Which solvable potential comes closest to a well behind a barrier in two dimensions?

In the continuum in two dimensions, H = −∇² + V(r) (ħ = 1, mass ½), with V(r) = 40(r − 3)e^(−r). With n radial nodes, bound the levels (n = 0, m = 0), (n = 1, m = 0), (n = 0, |m| = 2) and (n = 1, |m| = 1) by pointwise comparison with solvable potentials. Errors, in brackets, are relative to the binding energy.

Bounds are rounded outwards (lower ones down, upper ones up). Errors and the gap come from the printed numbers.

Let U be V plus the centrifugal term. If U − W ≥ c everywhere, min–max puts each level above c plus W's level, and U − W ≤ c puts it below. Each c is proved in interval arithmetic, for rounded parameters. Only some of the forms tried are listed. On each side the last is the best, leaving aside any that barely improves on a simpler one. Errors are measured from the middle of the node count's interval.

For n = 0, m = 0, U = 40(r − 3)e^(−r) − 0.25/r², and a validated node count gives −74.67 < E < −74.66.
- The Coulomb form, W = s(s − 1)/r² − b/r, has the level −b²/(2n + 2s)². With s = 0.5 and b = 3.19: W = −0.25/r² − 3.19/r and U − W ≥ −76.88, tightest at r ≈ 0.16. Adding −(3.19/1)² ≈ −10.18 gives E ≥ −87.1 (17%).
- The Pöschl–Teller form, W = α²s(s − 1)/sinh²(αr) − α²b(b + 1) sech²(αr), has the level −α²(b − s − 2n)² if b > s + 2n. With α = 4.2, s = 0.5 and b = 1.35: W = −4.41/sinh²(4.2r) − 55.9629 sech²(4.2r) and U − W ≥ −65.69, tightest at r ≈ 0 and 0.30. Adding −(4.2·0.85)² ≈ −12.74 gives E ≥ −78.5 (5.1%).
- From below, the search found no gain from moving s away from 0.5 in the Coulomb form.
- The oscillator form, W = s(s − 1)/r² + b²r², has the level b(4n + 2s + 1). With s = 0.5 and b = 15: W = −0.25/r² + 225r² and U − W ≤ −99.71, tightest at r ≈ 0.26. Adding 15·2 ≈ 30.00 gives E ≤ −69.7 (6.6%).
- Pöschl–Teller, with α = 1.7, s = 0.5 and b = 5.5: W = −0.7225/sinh²(1.7r) − 103.3175 sech²(1.7r) and U − W ≤ 0.8, tightest at r ≈ 0.25 and 4.0. Adding −(1.7·5)² ≈ −72.25 gives E ≤ −71.4 (4.4%).
- From above, the search found no gain from moving s away from 0.5 in the oscillator form.
The gap is 9.5%. This is how far the two best curves lie from U:
r | 0.036 | 0.1 | 0.22 | 0.38 | 0.59
probability inside r | 2% | 14% | 49% | 84% | 98%
Pöschl–Teller, below | 4.56 | 6.46 | 1.52 | 1.56 | 13.21
Pöschl–Teller, above | 12.48 | 5.61 | 0.16 | 2.82 | 11.24

For n = 1, m = 0, U = 40(r − 3)e^(−r) − 0.25/r², and a validated node count gives −36.11 < E < −36.10.
- Coulomb, with s = 0.5 and b = 12.7: W = −0.25/r² − 12.7/r and U − W ≥ −38.42, tightest at r ≈ 0.35. Adding −(12.7/3)² ≈ −17.92 gives E ≥ −56.4 (56%).
- Pöschl–Teller, with α = 2.2, s = 0.5 and b = 3.83: W = −1.21/sinh²(2.2r) − 89.534676 sech²(2.2r) and U − W ≥ −31.02, tightest at r ≈ 0 and 0.66. Adding −(2.2·1.33)² ≈ −8.56 gives E ≥ −39.6 (9.7%).
- Oscillator, with s = 0.5 and b = 7.47: W = −0.25/r² + 55.8009r² and U − W ≤ −72.63, tightest at r ≈ 0.64. Adding 7.47·6 ≈ 44.82 gives E ≤ −27.8 (23%).
- Pöschl–Teller, with α = 1.2, s = 0.5 and b = 7.26: W = −0.36/sinh²(1.2r) − 86.353344 sech²(1.2r) and U − W ≤ 0.82, tightest at r ≈ 0.55 and 3.9. Adding −(1.2·4.76)² ≈ −32.63 gives E ≤ −31.8 (12%).

For n = 0, |m| = 2, U = 40(r − 3)e^(−r) + 3.75/r², and a validated node count gives −31.638 < E < −31.637.
- Coulomb, with s = 2.5 and b = 23.4: W = 3.75/r² − 23.4/r and U − W ≥ −14.01, tightest at r ≈ 0.54. Adding −(23.4/5)² ≈ −21.90 gives E ≥ −36.0 (14%).
- Pöschl–Teller, with α = 1.4, s = 2.3 and b = 5.36: W = 5.8604/sinh²(1.4r) − 66.815616 sech²(1.4r) and U − W ≥ −13.601, tightest at r ≈ 0.36 and 0.74. Adding −(1.4·3.06)² ≈ −18.353 gives E ≥ −31.96 (1.0%).
- Kratzer, with s = 4.29 and b = 63.1: W = 14.1141/r² − 63.1/r and U − W ≤ 24.11, tightest at r ≈ 0.49 and 1.6. Adding −(63.1/8.58)² ≈ −54.09 gives E ≤ −29.9 (5.5%).
- Pöschl–Teller, with α = 1.2, s = 2.5 and b = 7.16: W = 5.4/sinh²(1.2r) − 84.132864 sech²(1.2r) and U − W ≤ 1.12, tightest at r ≈ 0.56 and 3.8. Adding −(1.2·4.66)² ≈ −31.27 gives E ≤ −30.1 (4.9%).
- The trigonometric Rosen–Morse form, W = s(s − 1)α²/sin²(αr) − bα cot(αr), has the level −b²/(2n + 2s)² + α²(n + s)² inside a wall at π/α. With α = 1.3, s = 3.25 and b = 30.5: W = 12.358125/sin²(1.3r) − 39.65 cot(1.3r) and U − W ≤ −27.002, tightest at r ≈ 0.36 and 0.76. Adding 4.225² − (30.5/6.5)² ≈ −4.167 gives E ≤ −31.16 (1.5%).

For n = 1, |m| = 1, U = 40(r − 3)e^(−r) + 0.75/r², and a validated node count gives −23.18 < E < −23.17.
- Coulomb, with s = 1.5 and b = 23.4: W = 0.75/r² − 23.4/r and U − W ≥ −14.01, tightest at r ≈ 0.54. Adding −(23.4/5)² ≈ −21.90 gives E ≥ −36.0 (55%).
- Pöschl–Teller, with α = 1.4, s = 1.35 and b = 5.84: W = 0.9261/sinh²(1.4r) − 78.293376 sech²(1.4r) and U − W ≥ −12.05, tightest at r ≈ 0.20 and 0.96. Adding −(1.4·2.49)² ≈ −12.152 gives E ≥ −24.3 (4.9%).
- Kratzer, with s = 3.54 and b = 56.9: W = 8.9916/r² − 56.9/r and U − W ≤ 21.14, tightest at r ≈ 0.39 and 1.8. Adding −(56.9/9.08)² ≈ −39.27 gives E ≤ −18.1 (22%).
- Pöschl–Teller, with α = 1.1, s = 1.5 and b = 7.63: W = 0.9075/sinh²(1.1r) − 79.674749 sech²(1.1r) and U − W ≤ 0.92, tightest at r ≈ 0.69 and 3.8. Adding −(1.1·4.13)² ≈ −20.64 gives E ≤ −19.7 (15%).
- Trigonometric Rosen–Morse, with α = 1.3, s = 2.32 and b = 25.7: W = 5.175456/sin²(1.3r) − 33.41 cot(1.3r) and U − W ≤ −24.97, tightest at r ≈ 0.23 and 1.0. Adding 4.316² − (25.7/6.64)² ≈ 3.65 gives E ≤ −21.3 (8.1%).

By these comparisons, the step from (n = 1, m = 0) up to (n = 0, |m| = 2) is between −0.2 and 8.5, which leaves their order open.